Three bosons on a ring with a barrier

Three bosons (ħ = m = 1) move in the continuum on a ring of circumference 6, with −3 ≤ x ≤ 3, in the potential v(x) = 2χ[−0.5, 0.5], where χ is 1 on its interval and 0 elsewhere. They have the Gaussian repulsion w(r) = 0.5 exp(−r²) along the chord r = (6/π)|sin(πΔx/6)|. E is the lowest level without flux. What does a flux Φ of half a quantum do?

Bounds, including those on w and one-particle levels, are rounded outwards (lower ones down, upper ones up). Tabulated gaps come from the printed numbers.

The lowest one-particle levels are:
Φ | orbital | free wavenumber | energy to first order in v | certified at least
0 | 1 | 0 | 0 + 0.333 | 0.123
0 | 2, 3 | ±(1/3)π | 0.548 + 0.333 ± 0.276 | 0.593, 1.065
½ | 1, 2 | ±(1/6)π | 0.137 + 0.333 ± 0.318 | 0.148, 0.485
Dropping w gives E ≥ 3 × 0.123 = 0.369, and w ≥ w(6/π) ≥ 0.013 for each of three pairs raises that to 0.408.

A preliminary trial state gives E ≤ 0.92. Bazley's inequality w ≥ P[P(w + c)⁻¹P]⁻¹P − c holds for any projection P and shift c > 0. If P keeps the orbital products with energy under the cutoff 0.92 + 3c, all others stay at or above 0.92, and a finite matrix gives the bound. Projected singly, the pairs in the orbitals (1,1,1), even or odd under exchange, would trade means for harmonic means:
pair | number | ⟨w⟩ | 1/⟨1/(w + 0.1)⟩ − 0.1
(1,1) even | 3 | 0.207 | 0.117
First order is about 0.369 + 3 × 0.207 ≈ 0.990. The cutoff 1.22 keeps two states and gives 0.720. The best trial state's main configurations in the first eight orbitals have these uncertified weights.
orbitals | energy | in that matrix's lowest state | in the best trial state
(1,1,1) | 3 × 0.123 = 0.369 | 1.0000 | 0.9349
(1,1,3) | 2 × 0.123 + 1.065 = 1.311 | left out | 0.0313
(1,2,2) | 0.123 + 2 × 0.593 = 1.309 | left out | 0.0302
(1,3,3) | 0.123 + 2 × 1.065 = 2.253 | left out | 0.0028
all others | – | under 0.0005 | 0.0008

Rayleigh–Ritz gives upper bounds, and gaps are relative to w's effect, 0.545.
c | cutoff | states | lower | upper | gap | time
0.1 | 1.22 | 2 | 0.72 | 1.00 | 51% | 20 ms
0.3 | 1.82 | 6 | 0.865 | 0.923 | 11% | 20 ms
1 | 3.92 | 16 | 0.9087 | 0.9165 | 1.4% | 20 ms
2 | 6.92 | 40 | 0.91385 | 0.91434 | 0.090% | 20 ms
5 | 15.92 | 134 | 0.914186 | 0.914220 | 0.0062% | 30 ms
10 | 30.92 | 353 | 0.914188 | 0.914219 | 0.0057% | 70 ms
20 | 60.92 | 927 | 0.914188 | 0.914219 | 0.0057% | 0.44 s
So 0.914188 ≤ E ≤ 0.914219. Even without w, the enclosures of the orbital energies would leave a gap of 1.9×10⁻⁵. The trial state has ⟨Σw⟩ ≈ 0.479 and largest natural occupations 2.928, 0.061, 0.011, under 0.001.

The same method encloses the other state.
state | bound without w | main orbitals and weight | lower | upper | minus E
lowest level at Φ = ½ | 0.444 | (1,1,1), 92% | 1.035955 | 1.035973 | [0.121736, 0.121785]
The flux raises the ground state by between 0.121736 and 0.121785.

Other repulsions give:
w | ground state at Φ = 0 | at Φ = ½ | shift
0.05 exp(−r²) | [0.43090, 0.43093] | [0.51201, 0.51203] | [0.08108, 0.08113]
0.125 exp(−r²) | [0.51977, 0.51980] | [0.60828, 0.60830] | [0.08848, 0.08853]
0.25 exp(−r²) | [0.65989, 0.65993] | [0.76039, 0.76041] | [0.10046, 0.10052]
0.75 exp(−r²) | [1.14118, 1.14123] | [1.27967, 1.27970] | [0.13844, 0.13852]